Free energy of the spin-½ transverse-field Ising ferromagnet on the bow-tie lattice with two types of bond at T = 3

The infinite bow-tie lattice has sites A and B in each cell (x,y). With a bare letter meaning cell 0, the bonds of type 1 are the translates of A–A(1,0), A–B and A–B(−1,0); those of type 2 are the translates of A–B(0,−1) and A–B(−1,−1). Each site has Pauli matrices X, Y, Z, and H is the sum of −XᵢXⱼ over bonds of type 1, −(1/4) XᵢXⱼ over bonds of type 2 and −Zᵢ over sites. Bound f = −T ln tr e^(−H/T) per site.

Bounds are rounded outwards (lower ones down, upper ones up). Gaps and their scale Δ come from the printed numbers, and Δ is rounded up.

Cover the lattice with copies of a tile of N sites. The product of their Gibbs states gives Nf ≤ −T ln tr e^(−H_tile/T) + ⟨cut bonds⟩ (Gibbs–Bogoliubov).

The tile 1 = A, 2 = B has these levels.
even number of ↓: on ↑↑, ↓↓, [−2, −1; −1, 2] gives −√5, √5
odd number of ↓: on ↑↓, ↓↑, [0, −1; −1, 0] gives −1, 1
The trace is e^(0.74536) + e^(1/3) + e^(−1/3) + e^(−0.7454) ≈ 4.6939, and the cut bonds average zero, so f ≤ −2.3193.

The tile 1 = A, 2 = B, 3 = A(1,0), 4 = B(1,0), repeated by (2,0) and (0,1), has these levels.
even number of ↓: −5.309, −2.371, −1.153, 0, 0.628, 1.489, 2, 4.717
odd number of ↓: the characteristic polynomial has the factor E⁵ + 4E⁴ − 16E³ − 56E² + 16E + 64, and the levels are −4.911, −2.741, 1 − √5, −1.163, 1.100, 2, 1 + √5, 3.715
With them unrounded, the trace is e^(1.77) + e^(1.64) + e^(0.91) + e^(0.79) + e^(0.41) + … ≈ 25.136, so f ≤ −2.4182.

These are the bounds from the tiles found to keep the most squared coupling, with times that leave out that search.
N | bonds kept | f ≤ | time
2 | 1 of 5 | −2.3193 | <0.01 s
4 | 4 of 10 | −2.4182 | <0.01 s
6 | 7 of 15 | −2.4513 | <0.01 s
8 | 10 of 20 | −2.4678 | 0.02 s
10 | 13 of 25 | −2.4777 | 0.3 s

Now order the sites by y, then x, then letter. Give each a shield, a few earlier sites, and let h be its bonds to earlier sites plus its field. By strong subadditivity, f is at least the mean over sites of ⟨h⟩ − T[S(site and shield) − S(shield)]. Each term alone is at least −T ln λmax(R), where R is e^(−h/T) traced over the site.
A has the earlier neighbours B(−1,0), A(−1,0), B(0,−1), B(−1,−1), and R has eigenvalues 2.112 (×4), 2.141 (×4), 2.372 (×2), 2.582 (×4), 2.861 (×2).
B has the earlier neighbour A, and R = 2.226. Its shield then grows by B(1,−1), B(0,−1), B(−1,0).
So −(3/2) ln(2.861 × 2.226) gives f ≥ −2.78. The Markov entropy decomposition instead minimizes that mean over density matrices that agree wherever their images under H's symmetries overlap, with shields grown to k sites. Its gap to the best tiling's f ≤ −2.4777 is given relative to Δ = 0.481, the most that the best lower bound lets f lie below −T ln 2.
k | unknown averages | f ≥ | gap/Δ | time
1 | 240 | −2.6205 | 30% | 0.5 s
2 | 240 | −2.6140 | 28% | 0.4 s
3 | 240 | −2.5614 | 17% | 0.3 s
4 | 421 | −2.5604 | 17% | 0.7 s

These are some uncertified averages in the density matrices that attain those bounds.
average | k = 1 | k = 2 | k = 4
⟨XX⟩ on A, A(1,0) | 0.431 | 0.459 | 0.439
⟨XX⟩ on A, B | 0.463 | 0.445 | 0.402
⟨XX⟩ on A, B(0,−1) | 0.463 | 0.443 | 0.319
⟨Z⟩ on A | 0.260 | 0.243 | 0.259
⟨Z⟩ on B | 0.268 | 0.272 | 0.289
⟨XX⟩ on B(−1,0), B(0,−1) | 0.914 | 0.427 | 0.298
⟨XX⟩ on B(−1,0), B(−1,−1) | 0.927 | 0.927 | 0.182
⟨XX⟩ on A(−1,0), B(0,−1) | 0.489 | 0.920 | 0.723
⟨XX⟩ on B(0,−1), B(−1,−1) | 0.914 | 0.426 | 0.179

With translations as the only lattice symmetry, k = 3 gives −2.5956. For comparison, the high-temperature series −T ln 2 − (41/32)T⁻¹ − (17/32)T⁻² + (683/1024)T⁻³ is no bound. It is set beside the bounds on f here.
T | k = 3 ≥ | tiles ≤ | series
12 | −8.432 | −8.415 | −8.428
6 | −4.393 | −4.358 | −4.384
3 | −2.562 | −2.477 | −2.541
3/2 | −1.975 | −1.763 | −1.932
3/4 | −1.908 | −1.586 | −1.592